A lower bound from overlapping impurity models for a 10-site piece of the triangular lattice in the Hubbard model

The sites, with one orbital each, lie on a triangular grid:

   1
 2   3       4   5
       6   7       8
             9  10

The 11 nearest-neighbour bonds are 1–2–3, 4–5, 6–7, 9–10, 1–3, 3–6, 4–7, 5–8, 7–9 and 8–10. The Hamiltonian is H = −t Σ hᵢⱼ + U Σ nᵢ↑nᵢ↓, where hᵢⱼ = Σσ (c†ᵢσ cⱼσ + h.c.) hops along a bond. Here t = −1 and U = 2, so energies are in units of |t|.

We bound E₀, the lowest energy of this finite lattice model with eight electrons, by writing H as small impurity models plus free electrons.

Bounds are rounded outwards (lower ones down, upper ones up). Gaps and their percentages come from the printed numbers.

The one-electron levels are −2.156, −1.583, −1 (three times), 0.206, 1, 1.239, 2 and 2.295, so eight free electrons leave an open shell, with four in the three orbitals at −1. The best determinant found, with Sᶻ = 1, gives −8.675 and a Lanczos vector of spin 1 over 44,100 determinants gives E₀ ≤ −9.128. The difference, 0.453, serves as the correlation energy.

Let P be the spin-summed density matrix of free electrons at a temperature τ. For τ = 0.7, the best of seven tried for single sites, the chemical potential is −0.63 and the occupations, each rounded from its full value, are 1.80, 1.59, 1.26 (×3), 0.46, 0.18, 0.13, 0.05 and 0.03. In P, site i is tied to just one other orbital, its bath fᵢ ∝ Σ Pᵢⱼcⱼ over j ≠ i. Since 2n↑n↓ = (n − 1)² + (n − 1), we take from H, for each site, the two-orbital piece (nᵢ − 1)² − vΣσ(c†ᵢσfᵢσ + h.c.) + a(nᵢ − 1) + b(Σσ f†ᵢσfᵢσ − 1), with fᵢ normalized. What remains has no interaction, and the lowest energies of all the parts add up to a lower bound, although the fᵢ overlap. A piece's lowest energy is taken over all electron numbers. Below, fᵢ is row i of 100P, rounded and without its smallest entries, for the first of the equivalent sites; v, a and b are tuned; and the slack is the piece's mean in the symmetry-averaged trial state less its bound.

sites | fᵢ ∝ | v | a | b | energy ≥ | slack
1, 2 | −42c₂ − 38c₃ + 10c₆ − 2c₄ + 2c₇ − 2c₉ | 0.51 | 0.85 | 0.36 | −0.6779 | 0.026
3 | −46c₆ − 38c₁ − 38c₂ + 5c₇ + 4c₄ + 4c₉ | 0.69 | 0.8 | 0.57 | −0.9767 | 0.054
4, 9 | −47c₅ − 43c₇ + 7c₆ + 7c₈ + 7c₁₀ + 5c₉ + 4c₃ − 2c₁ − 2c₂ | 0.52 | 0.9 | 0.36 | −0.7051 | 0.099
5, 10 | −47c₄ − 46c₈ + 7c₉ + 6c₁₀ + 5c₇ + 3c₆ | 0.63 | 0.93 | 0.48 | −0.8925 | 0.091
6 | −46c₃ − 43c₇ + 10c₁ + 10c₂ + 7c₄ + 7c₉ + 3c₅ − 3c₈ + 3c₁₀ | 0.54 | 0.87 | 0.26 | −0.7557 | 0.054
7 | −43c₄ − 43c₆ − 43c₉ + 7c₈ + 5c₃ + 5c₅ + 5c₁₀ + 2c₁ + 2c₂ | 0.63 | 0.87 | 0.48 | −0.8817 | 0.074
8 | −46c₅ − 46c₁₀ + 7c₄ + 7c₇ + 7c₉ − 3c₆ | 0.57 | 0.93 | 0.41 | −0.7920 | 0.060

The 10 pieces add up to at least −7.9571. H's one-body matrix less theirs has eigenvalues e = −2.236, −1.622, −1.299 (twice), −1.298, −1.297, −1.294, −1.212, −0.913 and −0.481, and the remainder is Σ e(n − 1) over those orbitals, plus (U/2)(8 − 10) = −2. With 8 electrons Σ e(n − 1) is at least 0.038, so E₀ ≥ −2 + 0.038 − 7.9571 = −9.9191. The 10 pieces' slacks add up to 0.674, which is 85% of the 0.7911 between this and the upper bound.

With P unrounded, τ sets how far the baths reach. A piece can also be a bond with its baths (orthogonalized to it and each other), any one-body terms and tuned shares of U. Each bound is found and verified in about 0.2 s for sites and 0.7 s for bonds, and gaps are shares of the correlation energy.

τ | neighbours' share of Σ Pᵢⱼ², i ≠ j | E₀ ≥ from 10 sites | gap | E₀ ≥ from 11 bonds | gap
0.1 | 89% | −10.062 | 206% | −9.572 | 98%
0.2 | 89% | −10.030 | 199% | −9.558 | 95%
0.3 | 91% | −9.981 | 188% | −9.533 | 89%
0.5 | 94% | −9.919 | 175% | −9.511 | 85%
0.7 | 96% | −9.898 | 170% | −9.531 | 89%
1 | 98% | −9.914 | 174% | −9.580 | 100%
2 | 99.7% | −9.961 | 184% | −9.659 | 117%

At τ = 0.5, the 12 connected triples with their baths (up to six orbitals, 23 s) give E₀ ≥ −9.258, a gap of 29%. Without baths, the bounds and gaps are −11.480 (519%) for sites, −10.903 (392%) for bonds, −9.961 (184%) for triples and −9.674 (121%) for connected sets of four. At best, −9.258 ≤ E₀ ≤ −9.128. At other U, the best of those temperatures give:

U | best determinant | E₀ ≤ | τ | E₀ ≥ from sites | gap | τ | E₀ ≥ from bonds | gap
0.5 | −10.7625 | −10.7928 | 0.5 | −11.0426 | 824% | 0.5 | −10.9046 | 369%
1 | −10.055 | −10.174 | 0.5 | −10.621 | 376% | 0.5 | −10.378 | 171%
4 | −6.511 | −7.677 | 1 | −9.039 | 117% | 0.7 | −8.406 | 63%
8 | −5.011 | −6.263 | 2 | −8.408 | 171% | 1 | −7.289 | 82%